Intermediate Hamiltonians for a harmonic trap with a soft Coulomb centre

In the continuum in three dimensions, H = −½∇² + V(r) (ħ = 1, unit mass), with V(r) = r²/2 + 10/√(1 + r²). Bound the lowest level E with ℓ = 0 and with ℓ = 1, by splitting off a solvable harmonic Hamiltonian H₀ and projecting the rest on N functions. Errors, in brackets, are relative to the kinetic energy.

Bounds are rounded outwards (lower ones down, upper ones up). Errors come from the printed numbers; those marked "under" are worst cases, rounded up.

Write H = H₀ + W with W > 0. By Cauchy–Schwarz, W ≥ Σ|i⟩(B⁻¹)ᵢⱼ⟨j| for any N functions, where Bᵢⱼ = ⟨i|1/W|j⟩. Bazley takes H₀'s lowest eigenstates, so the levels are bounded below by those of an N×N matrix, but capped at the first level of H₀ that is left out. Ritz's upper bound uses ⟨i|W|j⟩ in place of B⁻¹. Integrals and eigenvalues are enclosed in interval arithmetic, and errors are measured from the middle of a validated node count's interval. The tables give that matrix's lowest eigenvalue (the lower end of its enclosure), the cap, and the resulting bounds.

For ℓ = 0, 7.228063409 < E < 7.228063410, with a kinetic energy near 0.390, and the next level is between 8.758505 and 8.758506, with a kinetic energy near 1.20. The base potential 0.5r² leaves W = 10/√(1 + r²). H₀'s levels begin 1.5, 3.5 and 5.5, and its first two reduced radial functions are r e^(−r²/2) and (1 − 2r²/3)r e^(−r²/2). In the first, ⟨1/W⟩ ≈ 0.15408072, whose inverse 6.49010 replaces ⟨W⟩ ≈ 6.80921. For N = 2, with normalized functions, B ≈ [[0.154081, −0.0351047], [−0.0351047, 0.202458]] and B⁻¹ ≈ [[6.75703, 1.17162], [1.17162, 5.14245]].
N | matrix's lowest | cap | lower | Ritz | lower, next level
1 | 7.9901 | 3.5 | 3.50 (956%) | 8.31 (277%) | 3.50 (438%)
2 | 7.2624 | 5.5 | 5.50 (443%) | 7.313 (22%) | 5.50 (272%)
3 | 7.2280463 | 7.5 | 7.228046 (0.0045%) | 7.22830 (0.061%) | 7.50 (105%)
4 | 7.228063157 | 9.5 | 7.22806315 (0.000067%) | 7.22806379 (0.000098%) | 8.7584958 (0.00081%)
The cap sets the lower bound on E at N = 1 and 2.

Lowering the base to 0.5r² − 3 makes W more nearly constant, but lowers the caps. In its lowest state, ⟨1/W⟩ ≈ 0.10422596, whose inverse 9.59454 replaces ⟨W⟩ ≈ 9.80921. For N = 2, with normalized functions, B ≈ [[0.1042260, −0.01537184], [−0.01537184, 0.1229353]] and B⁻¹ ≈ [[9.77480, 1.22224], [1.22224, 8.28719]].
N | matrix's lowest | cap | lower | Ritz | lower, next level
1 | 8.0945 | 0.5 | 0.50 (1730%) | 8.31 (277%) | 0.50 (688%)
2 | 7.2822 | 2.5 | 2.50 (1210%) | 7.313 (22%) | 2.50 (522%)
3 | 7.2281552 | 4.5 | 4.50 (700%) | 7.22830 (0.061%) | 4.50 (355%)
4 | 7.2280633513 | 6.5 | 6.500 (187%) | 7.22806379 (0.000098%) | 6.50 (188%)
6 | 7.2280633665 | 10.5 | 7.228063366 (0.000011%) | 7.228063495 (0.000022%) | 8.75850515 (under 0.00008%)
The cap sets the lower bound on E at N = 1, 2, 3 and 4.
The lowered base gives no better lower bound on E at any N up to 4.

For ℓ = 1, 7.545451597 < E < 7.545451598, with a kinetic energy near 0.708, and the next level is between 9.199672 and 9.199673, with a kinetic energy near 1.64. With the base 0.5r², H₀'s levels begin 2.5, 4.5 and 6.5, and its first two reduced radial functions are r²e^(−r²/2) and (1 − 2r²/5)r²e^(−r²/2). In the first, ⟨1/W⟩ ≈ 0.1827436, whose inverse 5.47215 replaces ⟨W⟩ ≈ 5.73258. For N = 2, with normalized functions, B ≈ [[0.1827436, −0.03966060], [−0.03966060, 0.2239483]] and B⁻¹ ≈ [[5.69088, 1.00784], [1.00784, 4.64380]].
N | matrix's lowest | cap | lower | Ritz | lower, next level
1 | 7.9721 | 4.5 | 4.50 (430%) | 8.233 (97%) | 4.50 (287%)
2 | 7.55255 | 6.5 | 6.50 (148%) | 7.573 (3.9%) | 6.50 (165%)
3 | 7.545451062 | 8.5 | 7.54545106 (0.000076%) | 7.54545232 (0.00010%) | 8.50 (43%)
The cap sets the lower bound on E at N = 1 and 2.

Lowering the base to 0.5r² − 3 makes W more nearly constant, but lowers the caps. In its lowest state, ⟨1/W⟩ ≈ 0.116777, whose inverse 8.56333 replaces ⟨W⟩ ≈ 8.73258. For N = 2, with normalized functions, B ≈ [[0.1167770, −0.01580185], [−0.01580185, 0.1306922]] and B⁻¹ ≈ [[8.70576, 1.05260], [1.05260, 7.77884]].
N | matrix's lowest | cap | lower | Ritz | lower, next level
1 | 8.0633 | 1.5 | 1.50 (854%) | 8.233 (97%) | 1.50 (469%)
2 | 7.5608 | 3.5 | 3.50 (571%) | 7.573 (3.9%) | 3.50 (348%)
3 | 7.5454515830 | 5.5 | 5.50 (289%) | 7.54545232 (0.00010%) | 5.50 (226%)
4 | 7.5454515698 | 7.5 | 7.500 (6.4%) | 7.54545232 (0.00010%) | 7.50 (104%)
6 | 7.54545158782 | 11.5 | 7.5454515878 (1.4×10⁻⁶%) | 7.545451614 (2.3×10⁻⁶%) | 9.199672837 (under 0.00006%)
The cap sets the lower bound on E at N = 1, 2, 3 and 4.
The lowered base gives no better lower bound on E at any N up to 3.